Slicing a planar region

(a) A particle is confined by hard walls to |x| < 1 and |y| < w/2, where w = 1/3 + x/4. Enclose the lowest eigenvalue E₀ of −∇².
(b) As in (a), with w = 1/2 + 3x/8.

Bounds are rounded outwards (lower ones down, upper ones up), and the constants 5.78 and 49/5 are rounded down. Gaps and percentages come from the rounded numbers as printed.

(a) As
  7/12 − w = 1/4 − x/4 = (1/4)(1 − x) ≥ 0
the region fits in a rectangle, and E₀ ≥ π²(1/4 + 144/49) = 625π²/196 > 31.4. The region's area is 2/3, so by Faber–Krahn, with the unit disc's level above 5.78, E₀ ≥ 5.78π/(2/3) = 867π/100 > 27.2.

Each vertical slice costs at least π²/w², and π² > 49/5. So for any f(x) > 0, E₀ ≥ inf U with U = 49/(5w²) − f″/f.

f = (1 − x)^(2/3) (1 + x) has −f″/f = −2(5x − 7)/(9(1 + x)(x − 1)²), and
  (1 + x)(1 − x)²(4 + 3x)²(U − 42) = 34384/45 − 77744x/45 − 1828x²/15 + 10576x³/5 − 630x⁴ − 378x⁵ = (1 + x)[(x − 3/4)²[(1 − x)(1197 + 378x) + 6093/40] + 2(x − 527/480)² + 617/38400] + 8/3 ≥ 0
so E₀ ≥ 42.

f = (1 − x²)e^(x/2) has −f″/f = −(7 + x)/(4(x − 1)), and
  (1 − x)(4 + 3x)²(U − 87/2) = 3716/5 − 8566x/5 + 2697x²/4 + 1575x³/4 = (x − 4/5)²(23849/36 + 1575x/4) + (5776/9)(x − 67/95)² ≥ 0
so E₀ ≥ 87/2 = 43.5.

The state g(x)√(2/w) cos(πy/w) has the energy ∫[g′² + π²g²/w² + (π²/12 + 1/4)g²w′²/w²] and the squared norm ∫g², if g(±1) = 0. For g = 3(1 + x)⁴(1 − x)w = 1 + 15x/4 + 17x²/4 − x³/2 − 9x⁴/2 − 13x⁵/4 − 3x⁶/4,
  ∫g′² = 225/8 + 122/3 − 681/4 + 1185/14 + 6817/72 + 81/22 = 56512/693
  ∫g²/w² = 18 + 78 − 252/5 − 36 + 26 + 18/11 = 2048/55
  ∫g²w′²/w² = 9/8 + 39/8 − 63/20 − 9/4 + 13/8 + 9/88 = 128/55
  ∫g² = 2 + 361/24 + 17/8 − 73/4 + 137/36 + 277/88 + 9/104 = 10240/1287
so E₀ ≤ [56512/693 + 32/55 + π²(2048/55 + 32/165)]/(10240/1287) < 56.8.

So 43.5 ≤ E₀ ≤ 56.8, a gap of 24% of E₀ itself. Numerically (uncertified) E₀ ≈ 55.47. On the same scale the lower bounds 31.4, 27.2, 42.0 and 43.5 miss it by 43%, 51%, 24% and 22%, and the upper by 2.4%.

(b) As
  7/8 − w = 3/8 − 3x/8 = (3/8)(1 − x) ≥ 0
the region fits in a rectangle, and E₀ ≥ π²(1/4 + 64/49) = 305π²/196 > 15.3. The region's area is 1, so by Faber–Krahn, with the unit disc's level above 5.78, E₀ ≥ 5.78π = 289π/50 > 18.1.

f = (1 − x)(1 + x) has −f″/f = −2/((1 + x)(x − 1)), and
  (1 − x)(1 + x)(4 + 3x)²(U − 20) = 1696/5 − 432x − 2346x²/5 + 480x³ + 180x⁴ = (1 + x)[(x − 3/4)²(570 + 180x) + (663/40 − 309x/20)] + 2 ≥ 0
so E₀ ≥ 20.

f = (1 − x²)e^(x/2) has −f″/f = −(7 + x)/(4(x − 1)), and
  (1 − x)(4 + 3x)²(U − 139/6) = 4268/15 − 11498x/15 + 1477x²/4 + 843x³/4 = (x − 2/3)²(9537/20 + 843x/4) + (867/5)(x − 11/17)² ≥ 0
so E₀ ≥ 139/6 > 23.1.

For g = 2(1 + x)³(1 − x)w = 1 + 11x/4 + 3x²/2 − 2x³ − 5x⁴/2 − 3x⁵/4,
  ∫g′² = 121/8 − 16 − 357/20 + 290/7 + 25/8 = 904/35
  ∫g²/w² = 8 + 32/3 − 16 + 32/7 + 8/9 = 512/63
  ∫g²w′²/w² = 9/8 + 3/2 − 9/4 + 9/14 + 1/8 = 8/7
  ∫g² = 2 + 169/24 − 11/2 − 61/28 + 37/18 + 9/88 = 2440/693
so E₀ ≤ [904/35 + 2/7 + π²(512/63 + 2/21)]/(2440/693) < 30.5.

So 23.1 ≤ E₀ ≤ 30.5, a gap of 25% of E₀ itself. Numerically (uncertified) E₀ ≈ 29.79. On the same scale the lower bounds 15.3, 18.1, 20.0 and 23.1 miss it by 49%, 39%, 33% and 22%, and the upper by 2.4%.